Choosing moments to bound the energy of a seven-site cluster with 12 bonds in the attractive Hubbard model

The seven sites have one orbital each, and the 12 bonds are 1–2–3–4–5–6, 1–6, 2–5, 2–6, 3–5, 3–6, 3–7 and 5–7. The Hamiltonian is H = −t Σ hᵢⱼ + U Σ nᵢ↑nᵢ↓, where hᵢⱼ = Σσ (c†ᵢσ cⱼσ + h.c.) hops along a bond. Here t = 1 and U = −6, so energies are in units of t.

E₀ is the lowest energy of this finite lattice model with six electrons. Which of 10 families of constraints raise a lower bound on it most cheaply?

Bounds are rounded outwards (lower ones down, upper ones up), and in the table of candidates, shares between 1.5% and 2% are rounded down. Unless stated otherwise, gaps and percentages come from the printed numbers.

The one-electron levels are −3.806, −1.248, 0, 0.722, 1 (twice) and 2.332, so six free electrons close a shell below a gap of 0.722, at a total of −10.11. With the interaction, the best determinant found gives E₀ ≤ −21.2506, and a Lanczos vector of spin 0 over 1225 determinants gives E₀ ≤ −22.3501. Their difference, 1.0995, serves as the correlation energy.

A ground state makes the matrix ⟨A†B⟩ positive semidefinite for A, B in any list of operators, and has ⟨A†(Σnᵢ − 6)⟩ = 0, so the least ⟨H⟩ under these conditions is a lower bound. The first list has 1, cᵢσ, nᵢ, nᵢ↑nᵢ↓, cᵢ↑cᵢ↓, the spins Sᵢ and their adjoints. Averaging over spin rotations and the eight permutations of the sites that preserve H leaves 68 unknown moments, and the bound is −28.1081, which up to rounding is the free value plus U for three pairs. No state has the optimal moments found. They make site 2 empty, single and double with probabilities p₀ = 0.694, p₁ = 0.000 and p₂ = 0.306, for which Cauchy–Schwarz limits √(⟨h₁₂⟩² + ⟨h₂₃⟩² + ⟨h₂₅⟩² + ⟨h₂₆⟩²) to √(8p₁)(√p₀ + √p₂) = 0.00, yet they have √(1.194² + 0.470² + 0.470² + 1.226²) = 1.84.

At site 2 the equations of motion are
  [c₂↑, H] = −c₁↑ − c₃↑ − c₅↑ − c₆↑ − 6n₂↓c₂↑,
  [n₂↓c₂↑, H] = −6n₂↓c₂↑ − (n₂↓c₁↑ − S⁻₂c₁↓ + c†₁↓c₂↑c₂↓) − (n₂↓c₃↑ − S⁻₂c₃↓ + c†₃↓c₂↑c₂↓) − (n₂↓c₅↑ − S⁻₂c₅↓ + c†₅↓c₂↑c₂↓) − (n₂↓c₆↑ − S⁻₂c₆↓ + c†₆↓c₂↑c₂↓).
They suggest some of these 10 candidates, each taken together with adjoints, spin-rotated images and i ↔ j:
- Hubbard operators: nᵢ↓cᵢ↑ on the 7 sites
- bond hops: c†ᵢσ cⱼσ′ on the 12 bonds
- bond pairs: cᵢσ cⱼσ′ on the 12 bonds
- spin-dressed electrons: Sᶻᵢcⱼ↑ + S⁻ᵢcⱼ↓ on the 12 bonds
- pair-dressed holes: c†ⱼ↓cᵢ↑cᵢ↓ on the 12 bonds
- spin-3/2 operators: S⁺ᵢcⱼ↓ on the 12 bonds
- spin twists: Sᵢ×Sⱼ on the 12 bonds
- distant charge dressings: nᵢcₖ↑ on the 7 pairs i, k two bonds apart
- two-site density matrices: ρ ⪰ 0 on the 12 bonds
- four-site density matrices: ρ ⪰ 0 on the 26 connected sets of four

Each round tries every candidate left. The table gives the share of the remaining gap that it closes, and in brackets the moments that it adds. Of those that close at least 2% and a third of the round's largest share, the best per added moment is kept. A row ends when its family is kept. We stop after six rounds. Figures for sets whose bounds aren't printed use unrounded values.

candidate | round 1 | round 2 | round 3 | round 4 | round 5 | round 6
Hubbard operators | 86% (24) | 73% (11)
bond hops | 84% (96) | 72% (88) | 32% (88)
bond pairs | 0.1% (60) | 6% (52) | 0.3% (52) | 5% (13) | 12% (8) | 0% (0)
spin-dressed electrons | 61% (97) | 14% (84) | 24% (100) | 13% (76) | 26% (108) | 25% (0)
pair-dressed holes | 0% (86) | 18% (78) | 28% (106) | 33% (76)
spin-3/2 operators | 0% (88) | 7% (78) | 7% (78) | 1% (54) | 2% (51) | 1.7% (0)
spin twists | 0% (16) | 8% (16) | 0% (16) | 2% (41) | 0.4% (41) | 1% (0)
distant charge dressings | 0% (45) | 1.9% (45) | 9% (51) | 9% (40) | 24% (89) | 30% (18)
two-site density matrices | 56% (13)
four-site density matrices | 91% (3264) | 79% (3251) | 80% (3240) | 77% (3152) | 79% (3076)

round | added | moments | largest block | seconds for the kept set | E₀ ≥ | gap/correlation energy
1 | two-site density matrices | 81 | 8 | 0.09 | −24.8750 | 230%
2 | Hubbard operators | 92 | 8 | 0.06 | −23.0397 | 63%
3 | bond hops | 180 | 16 | 0.1 | −22.8179 | 43%
4 | pair-dressed holes | 256 | 16 | 0.2 | −22.6638 | 29%
5 | four-site density matrices | 3332 | 20 | 29 | −22.4174 | 6.1%
6 | spin-dressed electrons | 3332 | 24 | 20 | −22.4008 | 4.6%

The pair-dressed holes work together with the two-site density matrices: they raise the bound by under 0.001 in round 1, but by 0.463 in round 2. Once the Hubbard operators are in, the gain from bond hops falls from 1.822 to 0.2218. Leaving one family out of the final set multiplies its gap by 1.00 (two-site density matrices), 2.1 (Hubbard operators), 1.08 (bond hops), 1.93 (pair-dressed holes), 4.6 (four-site density matrices) and 1.33 (spin-dressed electrons).

Here are some uncertified moments of the optima found, beside the symmetry-averaged trial state's. Some spin correlations are left out.

moment | round 1 | round 2 | round 6 | trial state
⟨n₁⟩ | 0.907 | 1.027 | 0.779 | 0.696
⟨n₂⟩ | 0.710 | 0.689 | 0.639 | 0.647
⟨n₃⟩ | 0.704 | 0.617 | 0.511 | 0.489
⟨n₄⟩ | 1.133 | 1.181 | 1.460 | 1.517
⟨n₁↑n₁↓⟩ | 0.389 | 0.465 | 0.327 | 0.285
⟨n₂↑n₂↓⟩ | 0.285 | 0.262 | 0.225 | 0.228
⟨n₃↑n₃↓⟩ | 0.299 | 0.211 | 0.159 | 0.149
⟨n₄↑n₄↓⟩ | 0.539 | 0.553 | 0.681 | 0.708
⟨h₁₂⟩ | 0.975 | 0.750 | 0.752 | 0.758
⟨h₂₃⟩ | 0.712 | 0.538 | 0.503 | 0.493
⟨h₂₆⟩ | 0.812 | 0.843 | 0.906 | 0.931
⟨h₃₄⟩ | 0.695 | 0.653 | 0.624 | 0.623
⟨h₃₅⟩ | 0.673 | 0.829 | 0.742 | 0.717
⟨S₁·S₂⟩ | – | – | −0.039 | −0.039
⟨S₂·S₃⟩ | – | – | −0.022 | −0.021
⟨S₂·S₆⟩ | – | – | −0.053 | −0.054
⟨S₃·S₄⟩ | – | – | −0.029 | −0.030

The mean occupations per one-electron orbital, each rounded on its own, are:

level | round 1 | round 2 | round 6 | trial state
−3.806 | 1.980 | 1.886 | 1.800 | 1.791
−1.248 | 1.919 | 1.604 | 1.559 | 1.544
0.000 | 1.329 | 1.275 | 1.610 | 1.673
0.722 | 0.025 | 0.630 | 0.516 | 0.485
1.000 | 0.335 | 0.235 | 0.163 | 0.156
2.332 | 0.076 | 0.136 | 0.187 | 0.195

With the multipliers checked in interval arithmetic, the families kept give −22.4008 ≤ E₀ ≤ −22.3501. For other values of U, here is the bracket with the first list and Hubbard operators, and the share of it that one more family closes. Families that would need 1800 moments or more in the original model are left out.

U | −8 | −2 | 1 | 2 | 4 | 8 | 16
E₀ ≤ | −27.441 | −13.542 | −8.699 | −7.535 | −6.218 | −4.930 | −3.985
E₀ ≥ | −28.328 | −13.767 | −8.829 | −8.207 | −7.410 | −6.393 | −5.369
bond hops | 18% | 24% | 46% | 35% | 34% | 32% | 24%
bond pairs | 0% | 0% | 0.5% | 8% | 10% | 8% | 3%
spin-dressed electrons | 19% | 43% | 76% | 69% | 66% | 65% | 65%
pair-dressed holes | 22% | 26% | 10% | 7% | 8% | 7% | 5%
spin-3/2 operators | 0% | 0% | 0% | 0% | 0% | 0% | 0%
spin twists | 0% | 0% | 0% | 0% | 0% | 0% | 0%
distant charge dressings | 8% | 24% | 16% | 6% | 5% | 6% | 8%
two-site density matrices | 14% | 11% | 9% | 15% | 19% | 19% | 28%